Casimir bounds for Fe₆ as a doubly bridged pair of triangles

All 6 sites are Fe³⁺ (s = 5/2). H = Σ J Sᵢ·Sⱼ over 8 bonds (model values, cm⁻¹):
J = 20 on 1–2, 1–3, 2–3, 2–5, 3–4, 4–5, 4–6, 5–6
Bound E₀, the lowest of its 46,656 energies, by splitting H into solvable pieces.

Bounds are rounded outwards (lower ones down, upper ones up). Gaps, the slack and its shares come from the printed numbers.

If H is a sum of pieces, E₀ is at least the sum of their lowest eigenvalues. S(A) sums the spins on the sites A, so S(A)² = Σ s(s+1) + 2Σ Sᵢ·Sⱼ. Two such spins of sizes a and b, coupled to c (written a ⊗ b → c), have S(A)·S(B) = [c(c+1) − a(a+1) − b(b+1)]/2. Images are under the 4 symmetries generated by (2 3)(4 5) and (1 6)(2 4)(3 5).

Minimizing each bond, E₀ ≥ −8×20×(5/2)×(5/2 + 1) = −1400. That would need S₂·S(1,3,5) = −3×8.75 = −26.25, below its minimum −21.25.

A star is a site with some of its neighbours. A linear program shares the couplings among stars:
  10 S₂·S(1,3,5) ≥ −10×(5/2)×(15/2 + 1) = −212.5; likewise S₃·S(1,2,4), S₄·S(3,5,6) and S₅·S(2,4,6)
  10 S₁·S(2,3) ≥ −10×(5/2)×(5 + 1) = −150; likewise S₆·S(4,5)
Pairs in several pieces get their full J: 2×10 = 20 on 1–2, 2–3, 2–5 (and pairs equivalent by symmetry). So E₀ ≥ −4×212.5 − 2×150 = −1150. No weights do better: ⟨Sᵢ·Sⱼ⟩ = −7.5 on 1–2, 1–3, 2–3, 4–5, 4–6, 5–6; −6.25 on 2–5, 3–4 obeys all such inequalities at this energy. But it makes S(1,2,3)² = 26.25 + 2×(−3×7.5) = −18.75, below its minimum 0.75.

Adding triangles:
  10 S(1,2,3)² ≥ 10×(1/2)×(3/2) = 7.5; likewise S(4,5,6)²
  20 S₂·S₅ ≥ −20×(5/2)×(5/2 + 1) = −175; likewise S₃·S₄
Subtract the squares' s(s+1) terms, 60×8.75 = 525. So E₀ ≥ 2×7.5 − 2×175 − 525 = −860. Bicliques such as S(2,4)·S(3,5) gain nothing.

S(A)², S(B)² and S(A)·S(B) commute, so mixed pieces are solvable too, bonded or not:
  10 S₂·S(1,3,5) + 2.5 S(1,3,5)² is least at 5/2 ⊗ 9/2 → 2: 10×(−13.75) + 2.5×24.75 = −75.625 [4 images]
  −5 S₂·S(4,6) + 2.5 S(4,6)² is least at 5/2 ⊗ 2 → 9/2: −5×5 + 2.5×6 = −10 [4 images]
Pairs in several pieces get their full J: 10 + 2×5 = 20 on 1–2; 5 − 5 = 0 on 1–4; 2×10 = 20 on 2–3, 2–5; 2×5 − 2×5 = 0 on 2–4 (and pairs equivalent by symmetry). Subtract the squares' s(s+1) terms, 50×8.75 = 437.5. So E₀ ≥ −4×75.625 − 4×10 − 437.5 = −780.

Any state's mean energy bounds E₀ from above. A collinear state with 2, 4 down frustrates 1–3, 5–6 and gives −6×125 + 2×125 = −500. In a coupled state Sᵢ acts as gᵢS(A) (projection theorem), with g = 1 at first. Joining A to B adds the energy K times the product S(A)·S(B), where K = Σ J gᵢgⱼ over the bonds between them:
  S₁ with S₃, 5/2 ⊗ 5/2 → 3: product (12 − 8.75 − 8.75)/2 = −2.75, K = 20, energy −55; g scales by 1/2 and 1/2.
  S(1,3) with S₅, 3 ⊗ 5/2 → 11/2: product (35.75 − 12 − 8.75)/2 = 7.5, K = 0, energy 0; g scales by (12 + 7.5)/35.75 = 6/11 and 5/11.
  S(1,3,5) with S₂, 11/2 ⊗ 5/2 → 3: product (12 − 35.75 − 8.75)/2 = −16.25, K = 2×20×(3/11) + 20×(5/11) = 20, energy −325; g scales by (35.75 − 16.25)/12 = 13/8 and −5/8.
  S(1,2,3,5) with S₆, 3 ⊗ 5/2 → 7/2: product (15.75 − 12 − 8.75)/2 = −2.5, K = 20×(65/88) = 325/22, energy −1625/44; g scales by (12 − 2.5)/15.75 = 38/63 and 25/63.
  S(1,2,3,5,6) with S₄, 7/2 ⊗ 5/2 → 1: product (2 − 15.75 − 8.75)/2 = −11.25, K = 20×(247/924) + 20×(1235/2772) + 20×(25/63) = 15380/693, energy −19225/77.
So E₀ ≤ −55 − 325 − 1625/44 − 19225/77 = −18665/28, with S = 1.

method | certified E₀ | relative gap to −757.60
8 bonds | ≥ −1400.00 | 85%
+ 18 stars | ≥ −1150.00 | 52%
+ 2 triangles | ≥ −860.00 | 14%
+ 1 biclique | ≥ −860.00 | 14%
8 pieces as above | ≥ −780.00 | 3.0%
SDP, ⟨O†O⟩ ≥ 0 for O linear in the spins (6 moments, <0.1 s) | ≥ −875.01 | 15%
SDP, O quadratic (45 moments, <0.1 s) | ≥ −772.73 | 2.0%
collinear | ≤ −500.00 | 34%
coupled | ≤ −666.60 | 12%
diagonalization (blocks ≤ 609, 0.3 s) | −757.61 to −757.60 | 0

Uncertified ⟨Sᵢ·Sⱼ⟩, averaged over images, in the ground state (coupled state in brackets): −4.29 (−3.37) on 1–2, −3.04 (−4.72) on 2–3, −7.32 (−5.20) on 2–5. The last split's slack, −757.6 + 780 = 22.4, divides among its pieces by how far their means in that state (from unrounded correlations) exceed their minima:
piece | mean | minimum | share with images
−5 S₂·S(4,6) + 2.5 S(4,6)² | −7.2 | −10 | 50%
10 S₂·S(1,3,5) + 2.5 S(1,3,5)² | −72.83 | −75.625 | 50%

Diagonalization finds S = 0 for the ground state, not the coupled state's 1. It puts other total spins, led by 1, above −747.62, so at least 9.98 cm⁻¹ higher.